Rydberg blockade on a 37-site patch of the square lattice, at detuning Δ = 0

37 atoms sit on a square grid of spacing 1 (dots are empty):
  .  .  .  .  .  .  1
  .  2  3  4  5  6  7
  .  8  9 10 11 12 13
  . 14 15 16 17 18 19
  . 20 21 22 23 24 25
  . 26 27 28 29 30 31
 32 33 34 35 36 37  .
A radius of 1.6 blockades 111 pairs. No such pair may be doubly excited. In units of half the Rabi frequency, H = −Σ σˣᵢ − Δk on the allowed configurations, where k counts excited atoms and Δ = 0. Bound the lowest energy E₀.

Bounds, including those on Hψ/ψ, ⟨k⟩ and the cliques' levels, are rounded outwards (lower ones down, upper ones up). Widths come from the printed bounds.

Keeping the blockade only inside the cliques {1,6,7}, {2,3,8,9}, {4,5,10,11}, {12,13,18,19}, {14,15,20,21}, {16,17,22,23}, {24,25,31}, {26,32,33}, {27,28,34,35}, {29,30,36,37} enlarges the space, which can only lower the energy. Each clique is then a superatom whose drive grows as √size, with lowest level −√4 = −2 and −√3 > −1.733, so E₀ ≥ −7×2 − 3×1.733 = −19.199.

Off-diagonal elements are ≤ 0, so E₀ ≥ min Hψ/ψ for any ψ > 0 (Barta). The N(k) configurations with k excitations leave at most F(k) atoms free to be excited. Take ψ = 0.5ᵏ. Then Hψ/ψ (last column) is lowest for an excited set that leaves the most free:
k | N | such a set | F | −k/0.5 − 0.5F ≥
0 | 1 | {} | 37 | −18.5
1 | 37 | {1} | 34 | −19
2 | 555 | {1,32} | 31 | −19.5
3 | 4406 | {1,2,32} | 27 | −19.5
4 | 20,307 | {1,2,4,32} | 23 | −19.5
5 | 56,259 | {1,13,25,32,37} | 20 | −20
6 | 94,134 | {1,2,13,25,32,37} | 16 | −20
7 | 93,144 | {1,2,4,13,25,32,37} | 12 | −20
8 | 51,518 | {1,2,4,13,14,25,32,37} | 8 | −20
9 | 14,010 | {1,2,4,12,14,16,24,32,37} | 4 | −20
10 | 1313 | {1,2,4,12,14,16,24,26,28,37} | 0 | −20
So this ψ gives E₀ ≥ −20.00. From above, ψ = 0.45ᵏ weights the rows by N×0.2025ᵏ ≈ 1, 7.49, 22.8, 36.6, 34.1, 19.2, 6.49, 1.30, 0.146, 0.00802, 0.000152. The unrounded weights give ⟨k⟩ ≥ 3.4428, so E₀ ≤ −(2/0.45)⟨k⟩ ≤ −15.30.

Now let ψ be any function of k. Barta gives E₀ ≥ −19.81 if every ratio r(k) = ψ(k+1)/ψ(k) has F(k)r(k) ≤ 19.81 − k/r(k−1). Rounding each down:
  r(0) = 19.81/37 → 0.5354
  r(1) = (19.81 − 1/0.5354)/34 → 0.52771
  r(2) = (19.81 − 2/0.52771)/31 → 0.51677
  r(3) = (19.81 − 3/0.51677)/27 → 0.51869
  r(4) = (19.81 − 4/0.51869)/23 → 0.52601
  r(5) = (19.81 − 5/0.52601)/20 → 0.51522
  r(6) = (19.81 − 6/0.51522)/16 → 0.51028
  r(7) = (19.81 − 7/0.51028)/12 → 0.50767
  r(8) = (19.81 − 8/0.50767)/8 → 0.50646
  r(9) = (19.81 − 9/0.50646)/4 → 0.50989
and finally 19.81 − 10/0.50989 ≈ 0.20 ≥ 0. This is a tridiagonal eigenproblem with squared off-diagonals (k+1)F(k) = 37, 68, 93, 108, 115, 120, 112, 96, 72, 40. Rayleigh's upper bound replaces F(k) by its mean (k+1)N(k+1)/N(k), giving 37, 2²×555/37 ≈ 60.0, 3²×4406/555 ≈ 71.4, 4²×20307/4406 ≈ 73.7, 5²×56259/20307 ≈ 69.3, 6²×94134/56259 ≈ 60.2, 7²×93144/94134 ≈ 48.5, 8²×51518/93144 ≈ 35.4, 9²×14010/51518 ≈ 22.0, 10²×1313/14010 ≈ 9.37.

Barta's and Rayleigh's bounds, each optimized separately, with parameters counted after symmetry and widths relative to the 15.8 that driving provably gains:
  ψ(k), from the two tridiagonal eigenvalues (10 parameters): [−19.8098, −15.3438], 28%
  a factor per excited atom (21 parameters, 2 s): [−18.9967, −15.7200], 21%
  × a function of k (30 parameters, 5 s): [−17.9653, −15.7301], 14%
  × a factor per free atom (49 parameters, 9 s): [−16.2706, −15.7942], 3.0%
  eigenvector (all 335,684 configurations, 2 s): [−15.8001, −15.8000]

Elsewhere ψ(k) gives [−7.92, −7.03] at Δ = −4, [−32.34, −25.76] at Δ = 2 and [−201.99, −200.47] at Δ = 20. For large Δ the ends approach −10Δ − 40/Δ and −10Δ − 9.37/Δ.